Sharing the kinetic energy among the terms of the potential −2/r^(3/2) + 0.5r + r²

In the continuum in three dimensions, H = −∇² + V(r) (ħ = 1, mass ½), with V(r) = −2/r^(3/2) + 0.5r + r². Bound the lowest level E for ℓ = 0, ℓ = 1 and ℓ = 3 by splitting H into three one-term problems. Errors, in brackets, are relative to the kinetic energy.

Bounds are rounded outwards (lower ones down, upper ones up), and the scaled levels ε are rounded down. Errors come from the printed numbers.

Give each term a share x of T = −∇². The lowest level of a sum is at least the sum of the lowest levels, which by scaling are 16ε/x³ for −2/r^(3/2), 0.5^(2/3) x^(1/3) ε for 0.5r and √x ε for r². Each ε is the level for coefficients of unit size. It depends on λ, where the centrifugal term is (λ² − ¼)/r². For r², ε = 2 + 2λ. Validated node counts bound ε from below in the other cases. The best shares make ⟨T⟩ equal in the pieces' own ground states. Next, λ²/r² can have its own shares y, so that a piece's kinetic part is proportional to x(−d²/dr² − 1/(4r²)) + yλ²/r², and its own λ is λ√(y/x). The best y make the pieces agree on ⟨1/r²⟩ too. Moments are uncertified, as is a piece's slack, which is its energy in the true state minus its lowest level. Errors are measured from the middle of the true level's interval.

For ℓ = 0, λ = 0.5, and the true level has −4.2809 < E < −4.2808, ⟨T⟩ ≈ 15.7 and ⟨1/r²⟩ ≈ 37.3. With ε = −0.29863, 2.3381 and 3, equal shares give −129.0 + 1.0 + 1.7, or E ≥ −127 (782%), and ⟨T⟩ ≈ 1160, 1.02 and 2.60. Shares 0.98456, 0.00577 and 0.00967 give −5.006 + 0.264 + 0.295, or E ≥ −4.45 (1.1%), with ⟨T⟩ ≈ 15.3, 15.3 and 15.3, and ⟨1/r²⟩ ≈ 36.8, 22.0 and 20.3. With both kinds of share:
term | x | y | own λ | ε | level | ⟨1/r²⟩ | share of slack
−2/r^(3/2) | 0.961 | 0.99523 | 0.50883 | −0.280254 | −5.052 | 37.0 | 12%
0.5r | 0.013 | 0.00184 | 0.18811 | 1.97331 | 0.292 | 36.9 | 20%
r² | 0.026 | 0.00293 | 0.16785 | 2.33569 | 0.377 | 36.9 | 68%
This sums to E ≥ −4.39 (0.70%), so y removes 35% of the error. The radial function exp(−½r/b) has ⟨H⟩ ≈ 0.25/b² − 0.886227/b^(3/2) + 1.5b + 12b². At b = 0.135 that is 13.717 − 17.867 + 0.203 + 0.219, so E ≤ −3.72 (3.6%). The radial function exp(−½(r/b)^0.73) has ⟨H⟩ ≈ 0.0557672/b² − 0.297057/b^(3/2) + 3.67114b + 78.8624b². At b = 0.0596 that is 15.6995 − 20.4160 + 0.2188 + 0.2801, so E ≤ −4.217 (0.41%).

For ℓ = 1, λ = 1.5, and the true level has 4.06909 < E < 4.06910, ⟨T⟩ ≈ 3.56 and ⟨1/r²⟩ ≈ 1.07. With ε = −0.00265371, 3.36125 and 5, equal shares give −1.146 + 1.468 + 2.887, or E ≥ 3.20 (24%), and ⟨T⟩ ≈ 10.3, 1.47 and 4.33. Shares 0.433, 0.0865 and 0.4805 give −0.523 + 0.936 + 3.466, or E ≥ 3.87 (5.6%), with ⟨T⟩ ≈ 3.62, 3.61 and 3.61, and ⟨1/r²⟩ ≈ 1.31, 1.01 and 0.962. With both kinds of share:
term | x | y | own λ | ε | level | ⟨1/r²⟩
−2/r^(3/2) | 0.13 | 0.5419 | 3.0625 | −0.0000667723 | −0.48628 | 1.07
0.5r | 0.12 | 0.0751 | 1.1866 | 3.05916 | 0.95055 | 1.08
r² | 0.75 | 0.383 | 1.0719 | 4.14382 | 3.58865 | 1.08
This sums to E ≥ 4.052 (0.48%), so y removes 91% of the error. The radial function r exp(−½(r/b)^1.5) has ⟨H⟩ ≈ 1.214834/b² − 0.857143/b^(3/2) + 1.07985b + 5.29538b². At b = 0.584 that is 3.56198 − 1.92059 + 0.63063 + 1.80602, so E ≤ 4.0781 (0.25%).

For ℓ = 3, λ = 3.5, and the true level has 9.198511 < E < 9.198512, ⟨T⟩ ≈ 5.10 and ⟨1/r²⟩ ≈ 0.329. With ε = −0.000032362, 5.05092 and 9, equal shares give −0.014 + 2.206 + 5.196, or E ≥ 7.38 (36%), and ⟨T⟩ ≈ 0.126, 2.21 and 7.79. Shares 0.132, 0.0944 and 0.7736 give −0.2251 + 1.4488 + 7.9159, or E ≥ 9.139 (1.2%), with ⟨T⟩ ≈ 5.12, 5.12 and 5.12, and ⟨1/r²⟩ ≈ 0.380, 0.334 and 0.325. With both kinds of share:
term | x | y | own λ | ε | level | ⟨1/r²⟩
−2/r^(3/2) | 0.022 | 0.151 | 9.1695 | −0.00000014152 | −0.21265 | 0.332
0.5r | 0.087 | 0.097 | 3.6957 | 5.20052 | 1.45167 | 0.329
r² | 0.891 | 0.752 | 3.2154 | 8.43084 | 7.95811 | 0.329
This sums to E ≥ 9.1971 (0.028%), so y removes 98% of the error. The radial function r³ exp(−½(r/b)^1.9) has ⟨H⟩ ≈ 3.918959/b² − 0.690504/b^(3/2) + 1.104342b + 5.169914b². At b = 0.877 that is 5.095321 − 0.840750 + 0.968508 + 3.976331, so E ≤ 9.19941 (0.018%).